Replacing the long-range repulsion in an acyclic C₁₂H₁₄ hydrocarbon by a short-range lower bound

The molecule is C₁₂H₁₄, with the SMILES C=CC=C(C=C)C=C(C=C)C=C. Its 12 carbons, numbered in that order, have one π orbital each, and the 11 bonds are 1–2–3–4–5–6, 7–8–9–10, 11–12, 4–7 and 8–11. The Hamiltonian is H = −Σ tᵢⱼhᵢⱼ + U Σ nᵢ↑nᵢ↓ + Σ Vᵢⱼ(nᵢ − 1)(nⱼ − 1), where hᵢⱼ = Σσ (c†ᵢσ cⱼσ + h.c.) hops along a bond. The hopping tᵢⱼ is 2.2 eV on 2–3, 4–5, 4–7, 8–9 and 8–11, and 2.6 eV on the other bonds, with U = 8 eV. The geometry is idealized as flat, with bonds of 1.4 Å and 120° angles; 1–2–3–4, 2–3–4–5, 7–4–5–6, 3–4–7–8, 4–7–8–9, 11–8–9–10 and 7–8–11–12 are trans. The last sum has each pair of atoms once. At r Å apart, Vᵢⱼ is the screened form U/(2√(1 + 0.6117r²)) rounded to 0.01 eV, which at the shortest distances gives 2.70 eV at 1.40 Å, 1.87 eV at 2.42 Å and 1.66 eV at 2.80 Å.

E₀ is the lowest energy of this finite Pariser–Parr–Pople model with 12 π electrons. How much of the repulsion can a short-range model keep, while staying below it as an operator?

Bounds are rounded outwards (lower ones down, upper ones up), and the uniform repulsion W is rounded down. Errors come from the printed numbers.

Up to one-body terms the repulsion is ½Σᵢⱼ Vᵢⱼnᵢnⱼ, with Vᵢᵢ = U. Some of its rows are:
atom 1: 8.00, 2.70, 1.87, 1.31, 1.02, 0.98, 1.16, 0.89, 0.78, 0.82, 0.78, 0.65
atom 2: 2.70, 8.00, 2.70, 1.87, 1.31, 1.16, 1.66, 1.16, 0.98, 1.02, 0.98, 0.78
atom 3: 1.87, 2.70, 8.00, 2.70, 1.87, 1.66, 1.87, 1.31, 1.02, 0.98, 1.16, 0.89
atom 4: 1.31, 1.87, 2.70, 8.00, 2.70, 1.87, 2.70, 1.87, 1.31, 1.16, 1.66, 1.16
atom 5: 1.02, 1.31, 1.87, 2.70, 8.00, 2.70, 1.87, 1.66, 1.16, 0.98, 1.87, 1.31
atom 6: 0.98, 1.16, 1.66, 1.87, 2.70, 8.00, 1.31, 1.16, 0.89, 0.78, 1.31, 1.02

Put xᵢ = nᵢ − 1, so that Σxᵢ = 0; all eigenvalues below are on such neutral vectors. If V − W is positive semidefinite on them, dropping ½x·(V − W)x can only lower the energy. This is Onsager's argument, and it leaves the repulsion W and a one-body potential. The simpler model's ground state, tried in the full H, also gives an upper bound. A uniform on-site W can be as large as V's least eigenvalue, 4.630 eV, whose charge pattern is (0.05, −0.18, 0.29, −0.49, 0.23, −0.11, 0.44, −0.48, 0.26, −0.13, 0.23, −0.10). With W = 4.62 eV, the dropped term's mean in H's numerical ground state is spread over V's eigenvectors as follows.

eigenvalue v | ⟨x²⟩ along it | ½(v − 4.62)⟨x²⟩
4.630 | 0.5819 | 0.003
4.737 | 0.5249 | 0.031
5.002 | 0.4848 | 0.093
5.177 | 0.5186 | 0.144
5.328 | 0.4694 | 0.166
5.514 | 0.4740 | 0.212
6.001 | 0.2604 | 0.180
7.111 | 0.1424 | 0.177
7.634 | 0.0989 | 0.149
8.857 | 0.0645 | 0.137
10.936 | 0.0486 | 0.153

A small semidefinite program then chooses, for each of three ranges, a W that is positive semidefinite on neutral vectors and makes that mean nearly least, and V − W ⪰ 0 is checked exactly after rounding. The longest-ranged W is not shown. The table has each entry where some W isn't 0.

atom or pair | V | W on-site | W up to one bond
1 | 8.00 | 5.90 | 6.03
2 | 8.00 | 4.12 | 5.24
3 | 8.00 | 5.12 | 5.45
4 | 8.00 | 4.11 | 5.34
5 | 8.00 | 4.71 | 5.30
6 | 8.00 | 5.39 | 5.89
7 | 8.00 | 4.84 | 5.39
8 | 8.00 | 4.42 | 5.30
9 | 8.00 | 4.24 | 5.77
10 | 8.00 | 5.75 | 6.30
11 | 8.00 | 4.49 | 5.21
12 | 8.00 | 5.73 | 6.12
1–2 | 2.70 | 0 | 0.45
2–3 | 2.70 | 0 | 0.28
3–4 | 2.70 | 0 | 0.39
4–5 | 2.70 | 0 | 0.38
4–7 | 2.70 | 0 | 0.38
5–6 | 2.70 | 0 | 0.44
7–8 | 2.70 | 0 | 0.32
8–9 | 2.70 | 0 | 0.44
8–11 | 2.70 | 0 | 0.35
9–10 | 2.70 | 0 | 0.83
11–12 | 2.70 | 0 | 0.53

Each interacting model's energy is certified by Barta's inequality in Lieb's cone of spin-reflection-positive states, in about 9.3 s. The best determinant found, which breaks spin symmetry with |n↑ − n↓| up to 0.54, gives −19.869 eV, which is 2.809 eV above the last row's upper bound. Errors are measured from that bound, as shares of this correlation energy.

W | largest eigenvalue of V − W | dropped term's mean in H's state | Σ⟨nᵢ↑nᵢ↓⟩ in the simpler model | E₀ ≥ | E₀ ≤ | lower bound's error
none (Hartree) | 10.94 | 9.919 | 3.00 | −35.773 | −19.388 | 466%
uniform on-site | 6.32 | 1.445 | 2.01 | −24.233 | −22.555 | 55%
on-site | 6.12 | 1.009 | 1.95 | −23.764 | −22.592 | 39%
up to one bond | 4.60 | 0.467 | 1.89 | −23.168 | −22.654 | 17%
up to two bonds | 3.34 | 0.353 | 1.87 | −23.044 | −22.666 | 13%
all of V | 0.00 | 0.000 | 1.83 | −22.679 | −22.678 | –

Cutting V off in the fluctuations x, while keeping the one-body potential, isn't safe. Taking U alone or U and the bonds' Vᵢⱼ as W leaves least eigenvalues of −3.37 and −3.93 eV in V − W, and gives energies of about −18.529 and −22.579 eV, both above E₀.